Bose–Hubbard model on the two-leg ladder at fixed chemical potential: moment bootstrap

Each site of the infinite two-leg ladder holds any number of bosons, n = b†b. A site has 2 leg bonds and 1 rung bond.
H = −Σ_leg (b_i†b_j + h.c.) − Σ_rung (b_i†b_j + h.c.) + 2 Σ n_i(n_i − 1) + ½ Σ n_i.
Bound e, the lowest energy per site over all particle numbers.

Bounds and proved ranges are rounded outwards (lower ends down, upper ends up). Gaps come from the rounded bounds.

For a first lower bound, dropping (b_i − b_j)†(b_i − b_j) ≥ 0 from every bond leaves 2n(n − 1) − (5/2)n on each site. For n = 0, 1, 2, … this convex function starts 0, −5/2, −1, 9/2, so e ≥ −5/2.

Trial states give the upper bounds −1.138 from a mean-field product with ⟨n⟩ = 0.86 and |⟨b⟩| = 0.87; −1.183 from a product of clusters of 4 sites; −1.205, −1.229, −1.233 and −1.234 from matrix-product states of bond dimension 2, 4, 8 and 12.

The bootstrap works with the moments of a large periodic lattice's ground state, which stays a ground state when averaged over the space group, complex conjugation and the global phase. Let 1 be a neighbour of site 0 across a leg bond and 2 be a neighbour across a rung bond, and average over the choices. Then
e = ½⟨n⟩ + 2⟨b†²b²⟩ − 2⟨b₀†b₁⟩ − ⟨b₀†b₂⟩.
Minimizing this under constraints that the ground state obeys gives a lower bound. For any operators O, the matrix ⟨O†O′⟩ is positive (positivity), and ⟨[H, O]⟩ = 0 (stationarity). As no O can lower the energy, the matrix G(O, O′) = ½⟨O†[H, O′] + O′†[H, O]⟩ is positive too (stability). For example,
G(b, b) = −½⟨n⟩ − 4⟨b†²b²⟩ + 2⟨b₀†b₁⟩ + ⟨b₀†b₂⟩
G(b†, b†) = 1/2 + (17/2)⟨n⟩ + 4⟨b†²b²⟩ − 2⟨b₀†b₁⟩ − ⟨b₀†b₂⟩
G(n, n) = 2⟨b₀†b₁⟩ + ⟨b₀†b₂⟩
G(b², b²) = −5⟨b†²b²⟩ − 8⟨b†³b³⟩ + 4⟨b₀†²b₀b₁⟩ + 2⟨b₀†²b₀b₂⟩
G(b†b², b†b²) = −(9/2)⟨b†²b²⟩ − (25/2)⟨b†³b³⟩ − 4⟨b†⁴b⁴⟩ + 4⟨b₀†²b₀b₁⟩ + 2⟨b₀†²b₀b₂⟩ + 2⟨b₀†³b₀²b₁⟩ + ⟨b₀†³b₀²b₂⟩
G(b†², b†²) = 10 + 68⟨n⟩ + 53⟨b†²b²⟩ + 8⟨b†³b³⟩ − 8⟨b₀†b₁⟩ − 4⟨b₀†b₂⟩ − 4⟨b₀†²b₀b₁⟩ − 2⟨b₀†²b₀b₂⟩
G(b, b†b²) = −(9/2)⟨b†²b²⟩ − 4⟨b†³b³⟩ + 2⟨b₀†²b₀b₁⟩ + ⟨b₀†²b₀b₂⟩

The first rung is positivity for the operators 1, b₀², b₀³, and b, b† and n on site 0 and its 3 neighbours. Later rungs add stationarity and stability, which grow with the moments in use, and these groups of operators with their adjoints (not counting any that the first rung has):
hops (6 operators): b_i†b_j, n_j on bonds at site 0
far (48 operators): b within seven steps
two-step (14 operators): b_i†b_k for two-step paths that contain site 0
cubics (32 operators): b_i, n_i b_i, n_i b_j, b_i†b_j² on the hops' bonds
pairs (13 operators): b_i², b_i b_j there
quartics (19 operators): b_i†²b_i², b_i†²b_i b_j, n_i n_j there
integers: ⟨O†(n₀ − m)(n₀ − m − 1)O′⟩ is positive, for m = 0…3 and O of degree 2 or less
Each dual certificate is checked in interval arithmetic. Its residual is controlled by a priori bounds ⟨b†ᵏbᵏ⟩ ≤ 1.7, 1.3, 1.4, 1.8, … for k = 1, 2, …, which follow from G(bᵏ, bᵏ) ≥ 0.

Each row keeps the earlier constraints. Where there was a choice, the first column shows the gap that each candidate would leave, and the best was taken. Gaps to −1.234 are relative to the size of the best trial state's hopping energy, which is 2.38.
gap if added | added | moments | largest matrix | e ≥ | gap | seconds (other candidates excluded)
– | first rung | 11 | 5 | −2.532 | 55% | 0.03
– | stationarity and stability | 17 | 5 | −2.532 | 55% | 0.03
hops 12%, far 55%, two-step 29%, cubics 11%, pairs 55%, quartics 51%, integers 53% | cubics | 75 | 20 | −1.494 | 11% | 0.07
hops 7.3%, far 8.9%, two-step 7.5%, pairs 9.2%, quartics 7.8%, integers 8.2% | hops | 96 | 20 | −1.407 | 7.3% | 0.08
far 6.8%, two-step 5.1%, pairs 6.9%, quartics 6.1%, integers 6.8% | two-step | 146 | 25 | −1.356 | 5.1% | 0.1
far 4.2%, pairs 4.5%, quartics 3.4%, integers 4.0% | quartics | 406 | 44 | −1.316 | 3.4% | 0.6
far 2.1%, pairs 3.4%, integers 3.4% | far | 887 | 44 | −1.285 | 2.1% | 3
pairs 2.1%, integers 2.0% | integers | 895 | 44 | −1.282 | 2.0% | 3
– | pairs | 895 | 44 | −1.282 | 2.0% | 3
The last rung has 133 stationarity equations. Its gap is 6.3% without stability, 3.4% without cubics, 3.4% without far, 3.3% without two-step, 3.1% without quartics, 2.9% without hops, 2.1% without stationarity, 2.1% without integers and still 2.0% without pairs.

Some optimal moments of the first and last rungs follow. They are uncertified, and quantities at an optimum use their unrounded values. Extremizing a moment on the last rung, with the energy held below the best trial state's, proves a range for it. A dash marks a first-rung moment that isn't in e.
moment | first rung | last rung | proved range
⟨n⟩ | 1.12 | 0.89 | 0.80 to 0.99
⟨b†²b²⟩ | 0.14 | 0.34 | 0.25 to 0.44
⟨b₀†b₁⟩ | 1.12 | 0.80 | 0.70 to 0.87
⟨b₀†b₂⟩ | 1.12 | 0.81 | 0.71 to 0.89
⟨n₀n₁⟩ | – | 0.70 | 0.55 to 0.88
⟨b†³b³⟩ | – | 0.060 | 0.027 to 0.093
At the last optimum, G(b, b†b²)² ≤ G(b, b) G(b†b², b†b²) reads 0.385² ≤ 0.603 × 0.805. The density is strictly between 0 and 1, which excludes a Mott insulator of integer filling. Maximizing e under the same constraints, with no trial state, gives e ≤ −0.081. In all, −1.282 ≤ e ≤ −1.234. Fitted to the last rung's moments, the operator A ≈ b₀ + 0.69n₀b₀ − 0.48 Σ_leg b_j − 0.34 Σ_rung b_j + 0.031n₀ Σ_leg b_j − 0.0027n₀ Σ_rung b_j − 0.11 Σ_leg n_j b_j − 0.019 Σ_rung n_j b_j has ⟨A†A⟩ = 0.0017 before rounding, against 0.89 for its first term alone, so its square is a nearly tight constraint.

With stationarity, stability, cubics, hops and two-step added, at other chemical potentials:
coefficient of Σ n | e ≥ | trial state's e | ⟨n⟩
5/2 | −0.104 | −0.069 | 0.13 to 0.41
3/2 | −0.577 | −0.493 | 0.40 to 0.78
−1/2 | −2.41 | −2.25 | 0.89 to 1.34
−3/2 | −3.71 | −3.54 | 1.13 to 1.60